Is there a gap in a qutrit chain with the moves 01 ↔ 10, 02 ↔ 20 and 12 ↔ 21?

Each site of an infinite chain has the states |0⟩, |1⟩, |2⟩, and H = Σhᵢ, where hᵢ acts on 2 consecutive sites as P₁ + P₂ + P₃ + 2P₄, with orthogonal projectors on
P₁: 3|01⟩ − |10⟩
P₂: 2|02⟩ − |20⟩
P₃: 2|12⟩ − 3|21⟩
P₄: the span of |11⟩, |22⟩
Bound Δ, the infimum of the positive spectrum over all finite defects and domain walls between zero-energy states.

All bounds are rounded outwards (lower ones down, upper ones up). The percentage width comes from the printed bounds, as does the percentage after “at least”, which is rounded down.

The moves conserve the counts N(1) and N(2). Up to period 3, the repeating pattern on which no term acts is 0.

Upper bounds. H maps a finite defect in such patterns only to other shapes and positions of it, and any positive level among these is at least Δ (z is the Bloch phase per step, tried at ±1). A search of hundreds of defects for low levels gave these examples:
- …000 1 000… only hops, in steps of 1. On it 10H = 10 − 3z − 3z⁻¹. At z = 1 this is 2/5.
- …000 2 000… only hops, in steps of 1. On it 5H = 5 − 2z − 2z⁻¹. At z = 1 this is 1/5.

On 3 sites, h₁+h₂ splits the strings on which it acts into connected classes:
001 010 100: [[9,−3,0], [−3,10,−3], [0,−3,1]]/10, eigenvalues 0, 7/10, 13/10
002 020 200: [[4,−2,0], [−2,5,−2], [0,−2,1]]/5, eigenvalues 0, 3/5, 7/5
011 101 110: [[29,−3,0], [−3,10,−3], [0,−3,21]]/10, characteristic polynomial 100x³ − 600x² + 1091x − 564, eigenvalues 0.882, 2.17, 2.95
012 021 102 120 201 210: [[157,−60,−39,0,0,0], [−60,194,0,0,−52,0], [−39,0,117,−52,0,0], [0,0,−52,66,0,−60], [0,−52,0,0,143,−39], [0,0,0,−60,−39,103]]/130, characteristic polynomial x(x − 2)(325x² − 650x + 289)², eigenvalues 0, (65 − 6√13)/65 (×2), (65 + 6√13)/65 (×2), 2
022 202 220: [[14,−2,0], [−2,5,−2], [0,−2,11]]/5, characteristic polynomial 25x³ − 150x² + 271x − 134, eigenvalues 0.805, 2.30, 2.90
111 (and 1 more with this spectrum): 4
112 121 211 (and 1 more with this spectrum): [[30,−6,0], [−6,13,−6], [0,−6,35]]/13, characteristic polynomial 169x³ − 1014x² + 1823x − 870, eigenvalues 0.753, 2.41, 2.84

A short certificate, checked exactly, is M = {h₁,h₂} + ΣᵢΣ_P aᵢ(P) g(P) Pᵢ ≥ 0, where h = Σg(P) P:
projector | g | a₁, a₂ | g − Σa
P₁, P₂ | 1 | 0.4, 0.5 | 0.1
P₃ | 1 | 0.45, 0.45 | 0.1
P₄ | 2 | 0.95, 0.95 | 0.1
The anticommutators have total weight 1 at distance 1, as in H², and farther terms commute and have products ≥ 0. So the translates of M add up to at most H² − 0.1H, and Δ ≥ 0.1.

Lower bounds. Let εₘ be the least nonzero level of m consecutive terms with open ends. Terms more than 1 apart commute, so their products are ≥ 0, and ‖h‖ ≤ 2. Squaring the block and adding its translates, as Knabe did, then gives Δ ≥ (mεₘ − 2)/(m − 1), which no length below makes positive. Gosset and Mozgunov's weights j(m + 1 − j) on the terms give (28/27)(ε₆ − 3/14) at m = 6. More flexibly, a semidefinite program makes Σᵢⱼhᵢhⱼ/(m − |i − j|) − γΣhᵢ/m + Y⊗1 − 1⊗Y ≥ 0 on the block, where Y acts on the excited states of m − 1 terms, within each class of strings that they connect. Over all translates Y cancels and only distant products are missing, so H² ≥ γH and Δ ≥ γ.
m | largest matrix | εₘ ≥ | in the class of | Gosset–Mozgunov | unknowns in Y | γ | seconds
2 | 6 | 3/5 | 002 | none | 5 | 0.146 | 0.04
3 | 12 | 0.4343 | 0002 | none | 47 | 0.199999 | 0.07
4 | 30 | 0.3527 | 00002 | none | – | not run | 0.02
5 | 90 | 0.3071 | 000002 | 0.0233 | – | not run | 0.05
6 | 210 | 0.2792 | 0000002 | 0.0673 | – | not run | 0.2

What mattered at m = 3. Each version of that inequality is limited by a worst block state (uncertified), whose products at distance 0, 1, … add up to about the best γ, in units of its energy. With Y = 0 it has 25, 50, 25% of its energy on successive terms, whereas Y forces equal shares.
version | % of its energy in the leading parts of h | products by distance | γ
Y = 0 | P₂: 100 | 1.000, −0.849, ≈0 | 0.151
no products beyond distance 1 | P₃: 56, P₄: 44 | 1.435, −1.289 | 0.146
full | P₂: 100 | 1.000, −0.800, ≈0 | 0.199999

So 0.199999 ≤ Δ ≤ 1/5, a width of under 0.001% of the upper bound. The level ε₆ exceeds Δ by at least 39%.